Free energy of the two-species Widom–Rowlinson gas on the body-centred cubic lattice

The infinite body-centred cubic lattice has a site at each integer (x,y,z). Bonds join sites that differ by (1,0,0), (0,1,0), (0,0,1) or (1,1,1). Each site is empty (0, with n = 0) or holds a particle a or b (n = 1). cᵢⱼ is 1 for two particles of different species and otherwise 0. The Boltzmann weight has a factor (1 − cᵢⱼ) for each bond and (1/4)^nᵢ for each site. Z sums these weights on a box of N sites with free boundaries. Bound p = lim (ln Z)/N, which is −βf per site.

Bounds are rounded outwards (lower ones down, upper ones up), and the gaps between them come from the printed numbers.

Give the states 0, a, b independent probabilities (4/5, 1/5, 0) on every site, which breaks no exclusion. By Gibbs–Bogoliubov, p is at least any state's entropy plus its mean log weight, here 0.5004 + (1/5) ln(1/4), so p ≥ 0.2231.

Order the sites by z, then y, then x, and write the weight as a product of one factor W per site, which depends on that site and on a few earlier ones, its shield. Summing over the last site turns its W into a number R(shield), and so on backwards, so each site multiplies Z by between min R and max R. Moving a positive factor from some sites in one W to their translates in another leaves p unchanged, and can make R more even. Site 0 is the origin, and its shield is the first k of 1, 2, … = (−1,0,0), (0,−1,0), (0,0,−1), (−1,−1,−1), (1,−1,0), (0,1,−1), (1,0,−1), (−1,−1,0), (−1,0,−1), (0,−1,−1), (1,1,−1), (−1,1,−1). Shield states are listed up to permuting the species. States that break an exclusion within the shield cannot occur, and are left out.

With nothing moved, only the sites that interact with site 0 matter.
W = (1 − c₀₁)(1 − c₀₂)(1 − c₀₃)(1 − c₀₄) · (1/4)^n₀, so R(0000) = 1 + 2×1/4 = 3/2, R(000a) = R(00a0) = R(00aa) = R(0a00) = R(0a0a) = R(0aa0) = R(0aaa) = R(a000) = R(a00a) = R(a0a0) = R(a0aa) = R(aa00) = R(aa0a) = R(aaa0) = R(aaaa) = 1 + 1/4 = 5/4, and otherwise R = 1.
Hence 1 ≤ e^p ≤ 3/2, and 0.000 ≤ p ≤ 0.406.

At k = 4, move factors from 1 to 0; 2 to 0; 3 to 0 and 4 to 0.
W = (1 − c₀₁)(1 − c₀₂)(1 − c₀₃)(1 − c₀₄) · (1/4)^n₀ · (18/19)^(4n₀ − n₁ − n₂ − n₃ − n₄). The 41 sums run from R(00ab) = 1.114 to R(aaaa) = 1.241 + 0.250 = 1.491.
Hence, rounding outwards, 1.114 ≤ e^p ≤ 1.492, and 0.107 ≤ p ≤ 0.401.

Next, arbitrary moved factors are optimized for each side separately, the lower one by a local search. The upper bound is then the Markov entropy decomposition, which replaces the entropy per site by that of a site given its shield. Gaps are relative to Δ ≈ 0.273, the midpoint of the best bounds.
k | shield states | p ≥ | p ≤ | gap/Δ | time
4 | 41 | 0.260 | 0.355 | 35% | 0.2 s
5 | 95 | 0.260 | 0.323 | 23% | 0.2 s
6 | 221 | 0.260 | 0.323 | 23% | 0.4 s
7 | 536 | 0.262 | 0.302 | 15% | 0.6 s
8 | 876 | 0.262 | 0.302 | 15% | 1 s
9 | 1,565 | 0.262 | 0.301 | 14% | 2 s
10 | 3,041 | 0.262 | 0.285 | 8.4% | 5 s
11 | 6,112 | 0.262 | 0.284 | 8.1% | 12 s
12 | 13,186 | 0.262 | 0.284 | 8.1% | 7 s

Adding (0,−1,−1) at k = 10 divides the gap by 1.7, while adding (−1,−1,0) at k = 8 doesn't change it to the digits shown. The Bethe approximation, 0.2757, is not excluded by the bounds. At k = 7, the upper bound is 0.406 with nothing moved, 0.355 with one-site factors, 0.303 with pairs and 0.302 with triples, as with all factors.

The local distribution that attains the k = 12 upper bound has, uncertified, ⟨nᵢ⟩ = 0.196, against 0.200 in the product state. With the weight (1/4)^(nᵢ) changed to w^(nᵢ), the bounds on p are these.
w | product state ≥ | k = 7 ≥ | k = 7 ≤
1/10 | 0.095 | 0.141 | 0.152
1/6 | 0.154 | 0.202 | 0.225
1/5 | 0.182 | 0.227 | 0.257
1/4 | 0.223 | 0.262 | 0.302
1/3 | 0.287 | 0.310 | 0.368
2/5 | 0.336 | 0.343 | 0.416
3/5 | 0.470 | 0.470 | 0.542